Ising model on the Cairo pentagonal lattice, with J₁, J₂, J₃, J₄ and J₅

The infinite Cairo pentagonal lattice has sites (0,0), (4,4) of type A and (1,−3), (−3,−1), (3,1), (−1,3) of type B, repeated with periods (8,0) and (0,8), with metric R² = x² + y². Each site has a spin σ = ±1, and H = Σ J σᵢσⱼ, counting each pair once, with couplings labelled by symmetry class.

class | R² | example | pairs per site
1 | 8 | (5,−1) to (3,1), B–B | 1/3
2 | 10 | (0,0) to (3,1), A–B | 4/3
3 | 20 | (3,1) to (−1,3), B–B | 4/3
4 | 26 | (0,0) to (1,5), A–B | 4/3
5 | 32 | (0,0) to (4,4), A–A | 2/3

Bound the ground-state energy per site, E₀, for (J₁, J₂, J₃, J₄, J₅) = (5, 1, 3, 3, −1), (6, 4, 4, 1, −4), (3, 1, −1, −1, 1), (20, −13, 13, −12, 6) and (5, −4, 4, 2, −2).

With spatial averages C = ⟨σᵢσⱼ⟩, the energy per site is E = (1/3)J₁C₁ + (4/3)J₂C₂ + (4/3)J₃C₃ + (4/3)J₄C₄ + (2/3)J₅C₅. An inequality that holds in every state of a small cluster can be averaged over all the cluster's symmetry images. That makes it a linear constraint on these moments in any configuration, periodic or not. Below, a, b, c, … are the values on a cluster's sites, in order, and brackets give the classes of their pairs. Each step adds a constraint that the last optimum violates, and minimizes E again. The steps were picked from a wider search, with the final certificate known.

For (5, 1, 3, 3, −1), E = (5/3)C₁ + (4/3)C₂ + 4C₃ + 4C₄ − (2/3)C₅. Term by term, E ≥ −35/3 at the moments (C₁, C₂, C₃, C₄, C₅) = (−1, −1, −1, −1, 1).
On the triangle a (3,1), b (−1,3), c (1,5) [bc in class 1; ab, ac in 3], ⟨(a+b+c)²⟩ = 3 + 2C₁ + 4C₃ ≥ 1, as the sum is odd, so L₁ = 1 + C₁ + 2C₃ ≥ 0. It was −2 at the last optimum; now linear programming gives E ≥ −25/3 at (1, −1, −1, −1, 1).
On the triangle a (0,0), b (3,1), c (1,5) [ab in 2; bc in 3; ac in 4], (a+b+c)² ≥ 1 gives L₂ = 1 + C₂ + C₃ + C₄ ≥ 0. It was −2; now E ≥ −19/3 at (−1, 0, 0, −1, 1).
On (4,−4), (0,0), (3,1) [bc in 2; ac in 4; ab in 5], (a−b+c)² ≥ 1 gives L₃ = 1 − C₂ + C₄ − C₅ ≥ 0. It was −1; now E ≥ −17/3 at (−1, 0, 0, −1, 0).
On (5,−1), (0,0), (3,1) [ac in 1; bc in 2; ab in 4], (a+b+c)² ≥ 1 gives L₄ = 1 + C₁ + C₂ + C₄ ≥ 0. It was −1; now E ≥ −47/9 at (−1/3, 1/3, −1/3, −1, −1/3).
On (5,−1), (0,0), (4,4) [ab, ac in 4; bc in 5], (a+b+c)² ≥ 1 gives L₅ = 1 + 2C₄ + C₅ ≥ 0. It was −4/3; now E ≥ −43/9 at (−1/3, 0, −1/3, −2/3, 1/3).
The certificate is E + 43/9 = (10/9)L₁ + (16/9)L₂ + L₃ + (5/9)L₄ + (1/3)L₅, in which no term is negative. From above, a search of periodic cells suggests σ = −1 only where y ≡ 0, 1, 4, 7, 8, 11, 15, 17, 21 mod 24 (18-site cell). Per cell 4 of 6, 12 of 24, 16 of 24, 20 of 24 and 4 of 12 pairs are antiparallel, which matches the optimum, so E₀ = −43/9.
Relative to the ordering energy (a uniformly random configuration’s energy minus this one’s), 43/9, the gap went 144%, 74%, 33%, 19%, 9.3%, 0, and dropping one constraint reopens it to 47% (L₁), 74% (L₂), 28% (L₃), 12% (L₄) or 9.3% (L₅). For general couplings the multipliers are (J₁ − 3J₂ + 4J₃ − J₄ + J₅)/9 on L₁, (6J₂ + 4J₃ + 2J₄ − 2J₁ − 2J₅)/9 on L₂, (J₄ − J₂ − J₅)/3 on L₃, (2J₁ + 3J₂ − 4J₃ + J₄ − J₅)/9 on L₄ and (J₄ + J₅ − J₂)/3 on L₅. Varying J₂ alone, the proof holds for −2/3 ≤ J₂ ≤ 2. Above 2 the structure is beaten by σ = +1 only where y ≡ 1, 3 mod 6 (18-site cell), with moments (−1/3, −1/3, −1/3, −1/3, 1).

For (6, 4, 4, 1, −4), E = 2C₁ + (16/3)C₂ + (16/3)C₃ + (4/3)C₄ − (8/3)C₅. With L₁ to L₅, E ≥ −10 at (−1/3, −1, −1/3, 1/3, 1).
On the sites of L₃, (b+c−a)² ≥ 1 gives L₆ = 1 + C₂ − C₄ − C₅ ≥ 0. It was −4/3; now E ≥ −22/3 at (−1/3, −1/3, −1/3, −1/3, 1).
The certificate is E + 22/3 = (4/3)L₁ + (8/3)L₂ + (2/3)L₄ + 2L₆ + (2/3)(1 − C₅). Take σ = +1 only where y ≡ 1, 3 mod 6 (18-site cell). Per cell 4 of 6, 16 of 24, 16 of 24, 16 of 24 and 0 of 12 pairs are antiparallel, which matches the optimum, so E₀ = −22/3.
Relative to the ordering energy, 22/3, the gap went 36%, 0, and dropping one constraint reopens it to 36% (L₁), 73% (L₂), 9.1% (L₄) or 36% (L₆). As C₂ = −1/3 − (1/6)L₁ + (1/3)L₂ + (1/6)L₄ + (1/2)L₆ − (1/2)(1 − C₅), any configuration within ε of E₀ has −1/3 − (3/4)ε ≤ C₂ ≤ −1/3 + (1/4)ε.

For (3, 1, −1, −1, 1), E = C₁ + (4/3)C₂ − (4/3)C₃ − (4/3)C₄ + (2/3)C₅. With L₁ to L₆, E ≥ −17/3 at (−1, −1, 1, 1, −1).
On the sites of L₂, (a+b−c)² ≥ 1 gives L₇ = 1 + C₂ − C₃ − C₄ ≥ 0. It was −2; now E ≥ −3 at (−1, −1/2, 0, 1/2, −1).
On the sites of L₅, (b+c−a)² ≥ 1 gives L₈ = 1 − 2C₄ + C₅ ≥ 0. It was −1, but (−1, 0, 1, 0, −1) still reaches −3.
On the sites of L₁, (b+c−a)² ≥ 1 gives L₉ = 1 + C₁ − 2C₃ ≥ 0. It was −2; now E ≥ −7/3 at (−1, −1/2, 0, 1/2, 0).
The certificate is E + 7/3 = (2/3)L₄ + (2/3)L₇ + (2/3)L₈ + (1/3)L₉. Take σ = −1 only where 3x − y ≡ 0, 2, 14 mod 16 (12-site cell). Per cell 4 of 4, 12 of 16, 8 of 16, 4 of 16 and 4 of 8 pairs are antiparallel, which matches the optimum, so E₀ = −7/3.
Relative to the ordering energy, 7/3, the gap went 143%, 29%, 29%, 0, and dropping one constraint reopens it to 29% (L₄), 19% (L₇), 29% (L₈) or 29% (L₉). In this structure (4,12) and (4,4) and their periodic copies can each change at no cost, and no two share a term, so the residual entropy is at least (1/6) ln 2 per site.

For (20, −13, 13, −12, 6), E = (20/3)C₁ − (52/3)C₂ + (52/3)C₃ − 16C₄ + 4C₅. With L₁ to L₉, E ≥ −40 at (1, 1, −1, 1, 1).
On the sites of L₂, (b+c−a)² ≥ 1 gives L₁₀ = 1 − C₂ + C₃ − C₄ ≥ 0. It was −2; now E ≥ −28 at (−1, 1, 0, 0, −1).
On the sites of L₄, (a−b+c)² ≥ 1 gives L₁₁ = 1 + C₁ − C₂ − C₄ ≥ 0. It was −1; now E ≥ −212/9 at (−1/3, 2/3, −1/3, 0, −1).
On (0,0), (3,1), (−1,3) [ab, ac in 2; bc in 3], (b+c−a)² ≥ 1 gives L₁₂ = 1 − 2C₂ + C₃ ≥ 0. It was −2/3; now E ≥ −184/9 at (−1/3, 1/3, −1/3, 1/3, −1/3).
On a (0,0), b (3,1), c (−1,3), d (4,4), e (1,5) [ce in 1; ab, ac, bd, de in 2; bc, be in 3; ae, cd in 4; ad in 5], ⟨(b+c+e−a−d)²⟩ = 5 + 2C₁ − 8C₂ + 4C₃ − 4C₄ + 2C₅ ≥ 1, so L₁₃ = 2 + C₁ − 4C₂ + 2C₃ − 2C₄ + C₅ ≥ 0. It was −4/3; now E ≥ −52/3 at (−1/3, 0, −1/3, 2/3, 1/3).
The certificate is E + 52/3 = 3L₁ + (4/3)L₆ + (5/3)L₈ + 4L₁₀ + (11/3)L₁₃. Take σ = −1 only where y ≡ 0, 1, 4, 5, 9, 15, 19, 20, 23 mod 24 (18-site cell). Per cell 4 of 6, 12 of 24, 16 of 24, 4 of 24 and 4 of 12 pairs are antiparallel, which matches the optimum, so E₀ = −52/3.
Relative to the ordering energy, 52/3, the gap went 131%, 62%, 36%, 18%, 0, and dropping one constraint reopens it to 35% (L₁), 15% (L₈), 15% (L₁₀) or 18% (L₁₃). Dropping just L₆ costs nothing. The simpler choice of σ = −1 only where x ≡ 1, 4, 7 mod 8 (6-site cell) has moments (1, 0, −1, 0, −1), so the certificate's nonzero term is L₆ = 2, and it lies (4/3)·2 = 8/3 above the lower bound.

For (5, −4, 4, 2, −2), E = (5/3)C₁ − (16/3)C₂ + (16/3)C₃ + (8/3)C₄ − (4/3)C₅. With L₁ to L₁₃, E ≥ −29/5 at (1/5, 1/5, −3/5, −3/5, 1/5).
On a (1,−3), b (−3,−1), c (5,−1), d (0,0), e (3,1), f (−1,3), g (4,4), k (1,5), add these lines, whose means follow the arrows:
  −4fk → −4C₁
  ad − de − 3bd − 5df → −8C₂
  3bf + 2ac + ab + ae + ef → 8C₃
  4(cd + dk) + 2(cg + fg) → 12C₄
  be − af → 0, in a further class 6, with R² = 40
  4ck − 2(bk + cf) → 0, in a further class 7, with R² = 52
  2ak − 2bc → 0, in a further class 9, with R² = 64
Over 2⁸ states the least sum is −12, so L₁₄ = 3 − C₁ − 2C₂ + 2C₃ + 3C₄ ≥ 0. It was −3/5; now E ≥ −121/21 at (−1/7, 2/7, −3/7, −4/7, 1/7).
The certificate is E + 121/21 = (109/63)L₁ + (12/7)L₃ + (8/21)L₅ + (110/63)L₁₂ + (4/63)L₁₄. Take σ = −1 only at (13,−9), (−8,−8), (8,−8), (−5,−7), (7,−5), (−4,−4), (4,−4), (1,−3), (−3,−1), (13,−1), (0,0), (3,1), (11,1), (−1,3), (−4,4), (4,4), (−7,5), (5,7), (−8,8), (8,8), (11,9), (−9,11), (−1,11), (12,12), (1,13), (9,13), with periods (24,0), (0,24) (54-site cell). Per cell 12 of 18, 24 of 72, 48 of 72, 56 of 72 and 16 of 36 pairs are antiparallel, and the moments are (−1/3, 1/3, −1/3, −5/9, 1/9), so −121/21 ≤ E₀ ≤ −155/27. The gap, (4/63)·(1/3) = 4/189, comes from L₁₄ = 1/3. The search did not close it.
Relative to the ordering energy, 155/27, the gap went 1.0%, 0.37%, and dropping one constraint widens it to 45% (L₁), 34% (L₃), 5.7% (L₅), 12% (L₁₂) or 1.0% (L₁₄). The simpler choice of σ = −1 only at (1,−3), (0,0), (−5,1), (3,1), (−1,3), (−4,4), with periods (8,8), (8,−8) (12-site cell) has moments (−1, 1/2, 0, −1/2, 0), so the certificate's nonzero term is L₁₄ = 3/2, and it lies (4/63)·(3/2) = 2/21 above the lower bound.

The searches whose results were kept took 0.6 s.